Density-matrix bounds for PS⁺ as its bond stretches, (10e, 8o)

The bond length is set to r = 1.6, 1.83, 2.2, 2.7, 3.1, 3.7 and 4.6 Å. At each point H is the Coulomb Hamiltonian of 10 electrons in the 8 natural orbitals of a ¹A₁ CASSCF/cc-pVDZ solution, with 10 inner orbitals (6 a₁, 2 b₁, 2 b₂) kept full. This finite model is defined by its integrals in double precision, and its lower bounds say nothing about the continuum.

Orbitals at 1.83 Å (C2v labels; main atomic weights):
1 (a₁): mainly s (σ); S 3s 77%, P 3s 18%
2 (a₁): σ on P; P 3s 67%, S 3s 11%
3 (a₁): σ; S 3p 58%, P 3p 37%
4 (b₁), 5 (b₂): π; S 3p 63%, P 3p 35%
6 (b₁), 7 (b₂): π*; P 3p 61%, S 3p 35%
8 (a₁): σ*; P 3p 41%, S 3p 32%

E(r) is H's lowest singlet eigenvalue, in millihartree (mEh) from −737.971 hartree. The correlation energy will mean its depth below the restricted Hartree–Fock solution of H that is reached from Φ, the closed-shell determinant of these orbitals with most weight in that state. How do the lower bounds hold up along this path, and do MP2 or coupled cluster fall below them?

Energy bounds are rounded outwards (lower ones down, upper ones up), and MP2, CCSD and CCSD(T) energies towards E. The bounds' gaps, and the percentages that follow, come from the printed numbers.

⟨H⟩ is linear in the one- and two-electron density matrices (the moments), so its minimum under conditions that every state obeys is a lower bound, here certified in interval arithmetic. The minimizing moments are called the optimum. With annihilators a, occupations n = a†a and their total N, ⟨B†B⟩ ≥ 0 for any linear combination B of monomials aa (D), a†a† (Q) or a†a (G). For aaa (T1) or a†aa (T2), the three-electron terms cancel in ⟨B†B + BB†⟩ ≥ 0. The moments are spin-invariant, and obey the sum rules ⟨X(N − 10)⟩ = ⟨XS_z⟩ = 0 for X = 1 or a†a.

Full CI gives the trial state Ψ (¹A₁), which is numerically exact, so the gaps below are the lower bounds' own slack.
r | natural occupations | weight of Φ | correlation energy | E ≤
1.6 Å | 2.00 1.99 1.98 1.96 1.96 0.05 0.05 0.02 | 0.94 | 77.4 | −20.468
1.83 Å | 2.00 1.99 1.97 1.93 1.93 0.08 0.08 0.03 | 0.91 | 101 | −102.430
2.2 Å | 2.00 1.98 1.94 1.83 1.83 0.17 0.17 0.07 | 0.81 | 151 | −59.93
2.7 Å | 2.00 1.99 1.86 1.54 1.54 0.47 0.47 0.15 | 0.53 | 197 | 24.15
3.1 Å | 2.00 1.99 1.79 1.26 1.26 0.74 0.74 0.21 | 0.30 | 262 | 59.01
3.7 Å | 2.00 2.00 1.60 1.09 1.09 0.91 0.91 0.41 | 0.17 | 211 | 86.84
4.6 Å | 2.00 2.00 1.19 1.02 1.02 0.98 0.98 0.81 | 0.09 | 242 | 100.8

Lower bounds, with each gap as a share of the correlation energy:
r | DQ | DQG | DQG+T1 | DQG+T1+T2
1.6 Å | −343 (417%) | −27.95 (9.7%) | −25.33 (6.3%) | −20.856 (0.50%)
1.83 Å | −576 (469%) | −112.19 (9.7%) | −109.14 (6.6%) | −103.252 (0.81%)
2.2 Å | −830 (510%) | −74.69 (9.8%) | −71.37 (7.6%) | −62.21 (1.5%)
2.7 Å | −1086 (564%) | 3.5 (10%) | 6.79 (8.8%) | 17.84 (3.2%)
3.1 Å | −1219 (488%) | 36.5 (8.6%) | 39.81 (7.3%) | 50.09 (3.4%)
3.7 Å | −1378 (694%) | 60.5 (12%) | 62.7 (11%) | 68.79 (8.6%)
4.6 Å | −1559 (686%) | 69.3 (13%) | 69.7 (13%) | 71.2 (12%)
mean seconds | 0.09 | 0.2 | 0.4 | 2.3

Next is the DQG optimum, uncertified. An eigenvalue is the least value of a condition's mean square over B with coefficients of norm 1 (– if above −10⁻⁵).
r | DQG gap | largest difference from Ψ's occupations | T1 eigenvalue | T2 eigenvalue | gap closed by T1
1.6 Å | 7.482 | 0.011 | −0.0056 | −0.0088 | 35%
1.83 Å | 9.76 | 0.017 | −0.0078 | −0.013 | 31%
2.2 Å | 14.76 | 0.027 | −0.011 | −0.020 | 22%
2.7 Å | 20.65 | 0.035 | −0.023 | −0.048 | 16%
3.1 Å | 22.51 | 0.070 | −0.032 | −0.061 | 15%
3.7 Å | 26.34 | 0.093 | −0.046 | −0.090 | 8.4%
4.6 Å | 31.5 | 0.074 | −0.075 | −0.17 | 1.3%

At 1.83 Å, Ψ has the leading weights |22222000⟩ 0.907, |22211110⟩ 0.021, |22202200⟩ 0.018 (digits are occupations of that point's natural orbitals, in order). The DQG optimum violates T2, for example on orbitals 2 [σ on P], 4 [π] and 7 [π*]. Take B₁ = a†₄↓a₇↓a₂↑ and B₂ = a†₄↑a₇↑a₂↑ (braces are anticommutators).
rounded mean of | Ψ | DQG
{B₁†, B₁} = n₂↑(1−n₄↓)n₇↓ + (1−n₂↑)n₄↓(1−n₇↓) = n₄↓ − n₂↑n₄↓ + n₂↑n₇↓ − n₄↓n₇↓ | 0.0101 | 0.0035
{B₂†, B₂} = n₂↑(1−n₄↑)n₇↑ + (1−n₂↑)n₄↑(1−n₇↑) | 0.0100 | 0.0035
{B₁†, B₂} = −[n₂↑ + (1−n₂↑)]a†₄↑a†₇↓a₇↑a₄↓ = −a†₄↑a†₇↓a₇↑a₄↓ | −0.0036 | −0.0068
In the last column the cross term's size exceeds the Cauchy–Schwarz limit √(0.0035×0.0035) = 0.0035. For B = B₁ + B₂, ⟨B†B + BB†⟩ = 0.0035 + 0.0035 − 2×0.0068 = −0.0066, against 0.0129 in Ψ. Alone, this 2×2 block gives E ≥ −112.11, closing 0.8% of the gap.

That optimum also violates T1, for example on orbitals 2 [σ on P], 4 [π] and 6 [π*]. Take B₁ = a₄↑a₂↓a₂↑ and B₂ = a₆↓a₆↑a₄↑.
rounded mean of | Ψ | DQG
{B₁†, B₁} = n₂↑n₂↓n₄↑ + (1−n₂↑)(1−n₂↓)(1−n₄↑) = 1 − n₂↑ − n₂↓ − n₄↑ + n₂↑n₂↓ + n₂↑n₄↑ + n₂↓n₄↑ | 0.9553 | 0.9562
{B₂†, B₂} = n₄↑n₆↑n₆↓ + (1−n₄↑)(1−n₆↑)(1−n₆↓) | 0.0048 | 0.0029
{B₁†, B₂} = [n₄↑ + (1−n₄↑)]a†₂↑a†₂↓a₆↓a₆↑ = a†₂↑a†₂↓a₆↓a₆↑ | −0.0545 | −0.0664
In the last column the cross term's size exceeds the Cauchy–Schwarz limit √(0.9562×0.0029) = 0.0527. For B = B₁ + 11B₂, ⟨B†B + BB†⟩ = 0.9562 + 121×0.0029 − 22×0.0664 = −0.1537, against 0.3371 in Ψ. Alone, this 2×2 block gains next to nothing.

At 4.6 Å, where the DQG gap is largest in mEh, Ψ has the leading weights |22211110⟩ 0.109, |22222000⟩ 0.087, |22112101⟩ 0.082. The DQG optimum violates T1, for example on orbitals 3 [σ], 4, 5 [π], 6, 7 [π*] and 8 [σ*]. Take B₁ = a₈↑a₆↑a₅↑, B₂ = a₇↑a₆↑a₃↑ and B₃ = a₅↑a₄↑a₃↑.
rounded mean of | Ψ | DQG
{B₁†, B₁} = n₅↑n₆↑n₈↑ + (1−n₅↑)(1−n₆↑)(1−n₈↑) = 1 − n₅↑ − n₆↑ − n₈↑ + n₅↑n₆↑ + n₅↑n₈↑ + n₆↑n₈↑ | 0.168 | 0.220
{B₂†, B₂} = n₃↑n₆↑n₇↑ + (1−n₃↑)(1−n₆↑)(1−n₇↑) | 0.167 | 0.201
{B₃†, B₃} = n₃↑n₄↑n₅↑ + (1−n₃↑)(1−n₄↑)(1−n₅↑) | 0.171 | 0.059
{B₁†, B₂} = [n₆↑ + (1−n₆↑)]a†₅↑a†₈↑a₇↑a₃↑ = a†₅↑a†₈↑a₇↑a₃↑ | −0.109 | −0.158
{B₁†, B₃} = [n₅↑ + (1−n₅↑)]a†₆↑a†₈↑a₄↑a₃↑ = a†₆↑a†₈↑a₄↑a₃↑ | −0.108 | 0.030
{B₂†, B₃} = [n₃↑ + (1−n₃↑)]a†₆↑a†₇↑a₅↑a₄↑ = a†₆↑a†₇↑a₅↑a₄↑ | 0.112 | 0.111
For B = B₁ + B₂ − B₃, the last column gives ⟨B†B + BB†⟩ = 0.220 + 0.201 + 0.059 − 2×0.158 − 2×0.030 − 2×0.111 = −0.118, against 0.280 in Ψ. Alone, this 3×3 block gains next to nothing.

That optimum also violates T2, for example on orbitals 3 [σ], 4, 5 [π], 6, 7 [π*] and 8 [σ*]. Take B₁ = a†₇↓a₆↑a₃↑, B₂ = a†₅↓a₄↑a₃↑ and B₃ = a†₅↓a₈↑a₆↑.
rounded mean of | Ψ | DQG
{B₁†, B₁} = n₃↑n₆↑(1−n₇↓) + (1−n₃↑)(1−n₆↑)n₇↓ = n₇↓ + n₃↑n₆↑ − n₃↑n₇↓ − n₆↑n₇↓ | 0.169 | 0.314
{B₂†, B₂} = n₃↑n₄↑(1−n₅↓) + (1−n₃↑)(1−n₄↑)n₅↓ | 0.168 | 0.225
{B₃†, B₃} = (1−n₅↓)n₆↑n₈↑ + n₅↓(1−n₆↑)(1−n₈↑) | 0.171 | 0.061
{B₁†, B₂} = [n₃↑ + (1−n₃↑)]a†₅↓a†₆↑a₇↓a₄↑ = a†₅↓a†₆↑a₇↓a₄↑ | 0.112 | 0.205
{B₁†, B₃} = −[n₆↑ + (1−n₆↑)]a†₃↑a†₅↓a₈↑a₇↓ = −a†₃↑a†₅↓a₈↑a₇↓ | −0.109 | −0.146
{B₂†, B₃} = [(1−n₅↓) + n₅↓]a†₃↑a†₄↑a₈↑a₆↑ = a†₃↑a†₄↑a₈↑a₆↑ | −0.108 | 0.030
For B = B₁ − B₂ + B₃, the last column gives ⟨B†B + BB†⟩ = 0.314 + 0.225 + 0.061 − 2×0.205 − 2×0.146 − 2×0.030 = −0.162, against 0.282 in Ψ. Alone, this 3×3 block gains next to nothing.

MP2, CCSD (iterated from the CISD amplitudes) and CCSD(T) are floating-point values for the same H, on the restricted Hartree–Fock solution that Φ relaxes to. A value below a lower bound is marked with the first rung that shows it. A – means that the method was not run, the reference being too poor, or did not converge. A ? means that the printed bounds do not decide. Unmarked values lie above E.
r | HOMO–LUMO gap (hartree) | MP2 | CCSD | CCSD(T)
1.6 Å | 0.62 | −11.0 | −18.98 | −19.90
1.83 Å | 0.51 | −94.7 | −99.0 | −101.14
2.2 Å | 0.36 | −62.0 ? | −49.1 | −56.4
2.7 Å | 0.29 | 167.6 | 29.9 | −65.2 < DQG
3.1 Å | 0.20 | 234.4 | 98.1 | −63.2 < DQG
3.7 Å | 0.26 | 264.1 | – | –
4.6 Å | 0.16 | 306.9 | – | –
CCSD(T) is below this H's exact energy at 2.7 Å and 3.1 Å, at 3.1 Å by at least 50.09 − (−63.2) = 113.29 mEh (43% of the correlation energy).

One point's lower bound and another's upper bound enclose E(4.6 Å) − E(1.83 Å), which the trial energies put at 203.23.
conditions | at least | at most | width over that
DQG | 69.3 − (−102.430) = 171.73 | 100.8 − (−112.19) = 212.99 | 20%
DQG+T1 | 69.7 − (−102.430) = 172.13 | 100.8 − (−109.14) = 209.94 | 19%
DQG+T1+T2 | 71.2 − (−102.430) = 173.63 | 100.8 − (−103.252) = 204.052 | 15%
DQG proves that 1.83 Å is the lowest of these points in this orbital space, whereas DQ cannot rule out 1.6 Å, 2.2 Å, 2.7 Å, 3.1 Å, 3.7 Å or 4.6 Å.